³⁴S in the d5/2–s1/2–d3/2 shell model with a surface delta force, spin 0

³⁴S is modelled as eight protons and ten neutrons outside an inert ¹⁶O core, in the finite basis of the orbits 0d5/2, 1s1/2 and 0d3/2 at ε = 0, 0.9 and 5.1 MeV. They interact only through the surface delta force −4πA δ(Ω₁₂), with all radial integrals set to 1 and A = 1.2 MeV for pairs of isospin 0 and 1 MeV for isospin 1. Bound E, the lowest of the 216 levels with spin I = 0.

Bounds are rounded outwards (lower ones down, upper ones up). Gaps come from the printed numbers, and each set of other percentages is rounded to sum to 100%, counting any unlisted rest.

Diagonal elements of the interaction V, in MeV:
d5/2–d5/2, J = 0…5: −3.00, −1.95, −0.69, −1.10, −0.29, −1.71
d5/2–s1/2, J = 2, 3: −0.96, −2.40 (T = 0) and −1.20, 0 (T = 1)
d5/2–d3/2, J = 1…4: −4.32, −1.71, −0.89, −1.71 (T = 0) and 0, −0.34, 0, −1.14 (T = 1)
s1/2–s1/2, J = 0, 1: −1.00, −1.20
s1/2–d3/2, J = 1, 2: −2.40, −1.44 (T = 0) and 0, −0.80 (T = 1)
d3/2–d3/2, J = 0…3: −2.00, −1.44, −0.40, −1.44
Between J = 0 pairs in d5/2, s1/2, d3/2, V ≈ [−3.00, −1.73, −2.45; −1.73, −1.00, −1.41; −2.45, −1.41, −2.00].

Average over all determinants of protons (d5/2)⁶ (s1/2)², neutrons (d5/2)⁶ (s1/2)² (d3/2)². Pair counts times means of the unrounded V, isospin 0 then 1, are 21·(−1.543) + 45·(−0.600) for d5/2–d5/2, 12·(−1.800) + 36·(−0.500) for d5/2–s1/2, 6·(−1.800) + 18·(−0.500) for d5/2–d3/2, 3·(−1.200) + 3·(−1.000) for s1/2–s1/2, 2·(−1.800) + 6·(−0.500) for s1/2–d3/2 and 1·(−0.667) for d3/2–d3/2. With Σε = 13.8, this centroid, taken without regard to spin, is −118.87.

H is the sum over 153 pairs of V + (ε₁ + ε₂)/17, whose lowest eigenvalues, with their (J, T), are at least −6.987 (1, 0), −5.795 (0, 1), −4.037 (3, 0), −3.857 (2, 0), −3.739 (1, 0), −3.240 (2, 1), −1.715 (5, 0) and −1.415 (4, 0). So E ≥ 153·(−6.987) ≥ −1069.02. By Yang's bound one pair state holds at most 18·8/(2·24) = 3 pairs, so filling the multiplets gives E ≥ 9·(−6.987) + 9·(−5.795) + 21·(−4.037) + 15·(−3.857) + 9·(−3.739) + 45·(−3.240) + 33·(−1.715) + 12·(−1.415) ≥ −510.70.

Minimizing ⟨H⟩ over two-body density matrices that obey necessary conditions gives a lower bound. Coupled to good angular momentum, the matrix has 63 entries, with ⟨I²⟩ = 0 and ⟨T²⟩ ≥ 2. D, Q and G require ⟨O†O⟩ ≥ 0 for O = aa, a†a† and a†a, and T1 and T2 require ⟨O†O + OO†⟩ ≥ 0 for a†a†a† and a†a†a, in blocks labelled by the rank and isospin of O. Where a row's optimum clearly violates a block not yet imposed, one is named. The last row gives up isospin averaging, to fix exactly Z = 8 valence protons.
conditions | blocks, largest size | E ≥ | gap | violated eigenvalue | time
D | 10, 5 | −592.65 | 5935% | G(1, 0): −18 | 30 ms
DQ | 20, 5 | −154.99 | 360% | G(2, 0): −0.65 | 40 ms
DG | 22, 8 | −137.62 | 139% | Q(2, 0): −0.23 | 70 ms
DQG | 32, 8 | −133.46 | 86% | T2(3/2, 1/2): −0.11 | 90 ms
+T1 | 45, 22 | −133.46 | 86% | T2(3/2, 1/2): −0.11 | 0.3 s
+T2 | 60, 66 | −129.13 | 31% | – | 1 s
+sharp Z | 64, 130 | −127.73 | 13% | – | 17 s
From above, diagonalization (4,206 states, 0.6 s) gives −126.72. So −127.73 ≤ E ≤ −126.72 MeV, with the lower bound from the +sharp Z row, whose own certificate isn't printed. Gaps to that upper bound are shares of 7.85 MeV, the trial state's gain below the centroid.

In the trial state, the DQG certificate's squares make up its gap of 6.74 MeV (G 76%, Q 24%). Of its 12 G blocks, these matter most. Listed, from unrounded values, are the lowest eigenvalue at the DQ optimum, the MeV lost if the block is dropped, its squares' value in the trial state, and the main transitions in its leading square (where that is well determined).
block | eigenvalue | loss | value | transitions
(1, 0) | −0.55 | 5.6 | 0.38 | –
(2, 0) | −0.65 | 1.0 | 0.57 | 32% d3/2→d5/2, 22% s1/2→d5/2, 17% d5/2→s1/2
(2, 1) | −0.13 | 0.98 | 1.27 | 31% s1/2→d5/2, 22% d3/2→d5/2, 21% d3/2→s1/2
(3, 0) | −0.43 | 0.97 | 0.51 | 43% d3/2→d5/2, 35% d5/2→d5/2, 14% d3/2→d3/2
(1, 1) | −0.18 | 0.63 | 2.36 | 39% d3/2→d5/2, 24% d5/2→d5/2, 18% s1/2→s1/2

The orbits' occupations (uncertified), and the number of pairs in the fullest J = 0 isotriplet:
optimum | d5/2 | s1/2 | d3/2 | pairs
DQ | 9.69 | 3.10 | 5.21 | 5.56
DQG | 9.96 | 3.04 | 5.00 | 2.89
+T1 | 9.96 | 3.04 | 5.00 | 2.89
+T2 | 10.63 | 3.18 | 4.19 | 2.96
diagonalization | 10.95 | 3.40 | 3.65 | 3.22

With ⟨H⟩ ≤ −126.72 added, the last rung proves that the lowest state has, on average, 10.04 to 11.50 nucleons in d5/2, 2.70 to 3.80 in s1/2 and 2.91 to 4.80 in d3/2. So d5/2 holds at least 0.50 fewer than the 12 of simple filling.